The one-dimensional soft-Coulomb model of [Be–He–H]³⁺

Four electrons on a continuous line repel by w(r) = 1/√(r² + 2.25), in atomic units. Fixed nuclei of charges 4, 2 and 1 at x = −3, −1 and 3 attract each with v(x) = −4/√((x + 3)² + 2.25) − 2/√((x + 1)² + 2.25) − 1/√((x − 3)² + 2.25). E is the lowest singlet, and E′ the lowest triplet. Nuclear repulsion is not included.

Bounds, including those on v and orbital energies, are rounded outwards (lower ones down, upper ones up). Gaps come from the printed numbers.

Cutting the line at ±13 with Neumann conditions can only lower E, and v ≥ −0.624 outside. With one, two, three or four electrons out there, their repulsion dropped and the rest bounded as below, the energy is at least −7.817 − 0.624 = −8.441, −6.029 − 2 × 0.624 = −7.277, −3.288 − 3 × 0.624 = −5.160 or −4 × 0.624 = −2.496. So a lower bound for |x| < 13 holds on the whole line, up to −8.441.

At the nuclei, v(−3) = −8/3 − 2/√6.25 − 1/√38.25 = −3.628, v(−1) = −4/√6.25 − 4/3 − 1/√18.25 = −3.167 and v(3) = −4/√38.25 − 2/√18.25 − 2/3 = −1.782. Inside the cuts, orbitals 1 to 5 have energies of at least −3.288, −2.641, −2.105, −1.743, −1.475. Dropping w gives E ≥ −2 × 3.288 − 2 × 2.641 = −11.858.

A preliminary trial state gives E ≤ −9.18. Bazley's inequality w ≥ P[P(w + c)⁻¹P]⁻¹P − c holds for any projection P and shift c > 0. If P keeps the orbital products with energy under the cutoff −9.18 + 6c, all others stay at or above −9.18, and a finite matrix gives the bound. Projected singly, the pairs in the orbitals (1,1,2,2), even or odd under exchange, would trade means for harmonic means:
pair | number | ⟨w⟩ | 1/⟨1/(w + 0.02)⟩ − 0.02
(1,1) even | 1 | 0.555 | 0.531
(1,2) odd | 3 | 0.475 − 0.063 ≈ 0.412 | 0.386
(1,2) even | 1 | 0.475 + 0.063 ≈ 0.538 | 0.507
(2,2) even | 1 | 0.456 | 0.400
First order is about −11.858 + 0.555 + 3 × 0.412 + 0.538 + 0.456 ≈ −9.073. The cutoff −9.06 keeps 53 singlets and gives −9.190. The best trial state's main configurations in the first eight orbitals have these uncertified weights.
orbitals | energy | in that matrix's lowest state | in the best trial state
(1,1,2,2) | −2 × 3.288 − 2 × 2.641 = −11.858 | 0.8498 | 0.8465
(1,1,2,4) | −2 × 3.288 − 2.641 − 1.743 = −10.960 | 0.0850 | 0.0865
(1,2,2,3) | −3.288 − 2 × 2.641 − 2.105 = −10.675 | 0.0285 | 0.0291
(1,1,2,3) | −2 × 3.288 − 2.641 − 2.105 = −11.322 | 0.0269 | 0.0273
(1,1,3,3) | −2 × 3.288 − 2 × 2.105 = −10.786 | 0.0062 | 0.0064
(1,1,2,5) | −2 × 3.288 − 2.641 − 1.475 = −10.692 | 0.0013 | 0.0015
(1,2,3,3) | −3.288 − 2.641 − 2 × 2.105 = −10.139 | 0.0005 | 0.0005
all others | – | 0.0018 | 0.0022

Rayleigh–Ritz with walls at ±13 gives upper bounds, and gaps are relative to w's effect, 2.67.
c | cutoff | Neumann states | lower | upper | gap | time
0.02 | −9.06 | 53 | −9.1896 | −9.1823 | 0.27% | 50 ms
0.15 | −8.28 | 136 | −9.1853 | −9.1828 | 0.094% | 80 ms
0.3 | −7.38 | 338 | −9.18391 | −9.18308 | 0.031% | 0.15 s
0.5 | −6.18 | 964 | −9.18340 | −9.18315 | 0.0094% | 0.55 s
So −9.18340 ≤ E ≤ −9.18315. Removing electrons in turn (the least spin is lowest, by Lieb–Mattis) leaves [Be–He–H]⁴⁺ in [−7.81663, −7.81657], costing 1.36652 to 1.36683, then [Be–He–H]⁵⁺ in [−6.02840, −6.02838], costing 1.78817 to 1.78825, then [Be–He–H]⁶⁺ in [−3.28719, −3.28717], costing 2.74119 to 2.74123.

The same method encloses the other state.
state | bound without w (inside the cuts) | main orbitals and weight | lower | upper | minus E
lowest triplet | −11.322 | (1,1,2,3), 63% | −8.92309 | −8.92282 | [0.26006, 0.26058]

Moving the three nuclei gives:
spacings | nuclear repulsion | that plus E | E′ − E
1, 3 | 8w(1) + 2w(3) + 4w(4) = 5.9702 | [−4.00133, −4.00099] | [0.29091, 0.29244]
1.5, 3.5 | 8w(1.5) + 2w(3.5) + 4w(5) = 5.0627 | [−4.50750, −4.50659] | [0.26502, 0.26693]
2, 4 | 8w(2) + 2w(4) + 4w(6) = 4.314926 | [−4.86848, −4.86822] | [0.26006, 0.26058]
2.5, 4.5 | 8w(2.5) + 2w(4.5) + 4w(7) = 3.7244 | [−5.09815, −5.09744] | [0.25892, 0.26045]
3.5, 5.5 | 8w(3.5) + 2w(5.5) + 4w(9) = 2.8901 | [−5.30492, −5.30432] | [0.23014, 0.23234]
The total falls at each step outwards.